Bound states of a network with four attractive vertices and one lead

The wires are AB, BE, HJ, IL of length 1; AC, FI, HK, JL, KM of length 2; CD, DF, EG, EH, GI of length 3. A half-infinite lead starts at K. A continuous ψ has the energy ∫ψ′² + Σαψ(vertex)², with α = −1/2 at A, B, F and G; α = 0 at I and K; α = 1 at E, J, L and M; α = 3 at C, D and H. Count the levels λ = −κ² below the continuum, and bound them.

Bounds on λ and κ are rounded outwards (lower ones down, upper ones up), and for the supersolution κ coth κℓ is rounded down and κ/sinh κℓ up. Percentages and factors come from the printed bounds, and are rounded up.

For given vertex values, named after the vertices, the least energy is approached with ψ linear on the wires and nearly constant on the leads:

A² + 3B²/2 + 23C²/6 + 11D²/3 + 8E²/3 + F²/3 + G²/6 + 29H²/6 + 11I²/6 + 5J²/2 + K² + 5L²/2 + 3M²/2 − 2AB − AC − 2BE − 2CD/3 − 2DF/3 − 2EG/3 − 2EH/3 − FI − 2GI/3 − 2HJ − HK − 2IL − JL − KM
= (3/2)(M − K/3)² + (5/6)(K − 3H/5)² + (A − B − C/2)² + (1/2)(B − C − 2E)² + (37/12)(C − 4D/37 − 12E/37)² + (403/111)(D − 12E/403 − 37F/403)² + (122/403)(F − 2E/61 − 403I/244)² + (1/6)(G − 2E − 2I)² − (20/61)(E + 61H/60 + 25I/12)² + (877/180)(H + 125I/877 − 180J/877)² + (11681/7016)(I + 1000J/11681 − 7016L/11681)² + (53325/23362)(J − 3227L/17775)² + (10808/5925)L².

With one negative square, there is exactly one negative level.

Cutting every wire at its midpoint lowers all levels, and forcing ψ = 0 at a vertex's neighbours raises the lowest. Either way, each attractive vertex is left at the centre of a star, whose κ solves one equation.

vertex | cut star | pinned star
A | κ[tanh(κ/2) + tanh(κ)] = 1/2, κ ≤ 0.602 | unbound: Σ1/ℓ = 3/2 ≥ 1/2
B | κ[2 tanh(κ/2)] = 1/2, κ ≤ 0.723 | unbound: Σ1/ℓ = 2 ≥ 1/2
F | κ[tanh(κ) + tanh(3κ/2)] = 1/2, κ ≤ 0.475 | unbound: Σ1/ℓ = 5/6 ≥ 1/2
G | κ[2 tanh(3κ/2)] = 1/2, κ ≤ 0.436 | unbound: Σ1/ℓ = 2/3 ≥ 1/2

So λ₁ ≥ −0.523. No pinned star binds, though the network does.

For given vertex values, the least energy plus κ²∫ψ² is a quadratic form. Its matrix Q has the diagonal α + κ×(leads) + Σκ coth κℓ and the off-diagonals −κ/sinh κℓ. At κ = 0.21, (κ coth κℓ, κ/sinh κℓ) is (1.014, 0.993) for ℓ = 1; (0.529, 0.486) for ℓ = 2; (0.376, 0.313) for ℓ = 3. Rounded down and applied to (40, 39, 6, 3, 20, 26, 50, 3, 19, 3, 2, 8, 1), Q gives

A: 1.043×40 − 0.993×39 − 0.486×6 = 0.077
B: 1.528×39 − 0.993×(40 + 20) = 0.012
C: 3.905×6 − 0.486×40 − 0.313×3 = 3.051
D: 3.752×3 − 0.313×(6 + 26) = 1.24
E: 2.766×20 − 0.993×39 − 0.313×(50 + 3) = 0.004
F: 0.405×26 − 0.313×3 − 0.486×19 = 0.357
G: 0.252×50 − 0.313×(20 + 19) = 0.393
H: 4.919×3 − 0.313×20 − 0.993×3 − 0.486×2 = 4.546
I: 1.919×19 − 0.486×26 − 0.313×50 − 0.993×8 = 0.231
J: 2.543×3 − 0.993×3 − 0.486×8 = 0.762
K: 1.268×2 − 0.486×(3 + 1) = 0.592
L: 2.543×8 − 0.993×19 − 0.486×3 = 0.019
M: 1.529×1 − 0.486×2 = 0.557

Such a positive vector with no negative row (a supersolution) makes Q positive semidefinite, so λ₁ ≥ −0.0441. In general Q has one negative pivot for each level below −κ². Take the pivots from A to M.

At κ = 0.196 they are 1.04, 0.575, 3.29, 3.71, 0.836, 0.369, 0.123, 4.68, 0.424, 2.32, 1.19, 0.025, 1.25, and at 0.195 the negative one is L's −0.063, so −0.03842 ≤ λ₁ ≤ −0.03802.

Against that upper bound, κ² of the deepest cut star overstates the binding energy by at most a factor of 14, and the supersolution, with κ set just above the numerical ground state's, overstates it by at most 16%.

With R the inverse of the zero-energy form's matrix, changing one α by −1/Rᵥᵥ makes that form singular, and a level passes through zero.

vertex | α | Rᵥᵥ | the count becomes
A | −1/2 | 4.623 | 2 for α < about −0.716
B | −1/2 | 3.147 | 2 for α < about −0.818
C | 3 | 446/1351 | 2 for α < −13/446 ≈ −0.0291
D | 3 | 0.3064 | 2 for α < about −0.264
E | 1 | 0.1729 | 2 for α < about −4.78
F | −1/2 | 5.296 | 2 for α < about −0.689
G | −1/2 | −2.4513 | 0 for α ≥ about −0.0921
H | 3 | 0.2393 | 2 for α < about −1.18
I | 0 | 0.7915 | 2 for α < about −1.26
J | 1 | 0.4562 | 2 for α < about −1.19
K | 0 | 1.286 | 2 for α < about −0.778
L | 1 | 0.5482 | 2 for α < about −0.824
M | 1 | 0.8096 | 2 for α < about −0.235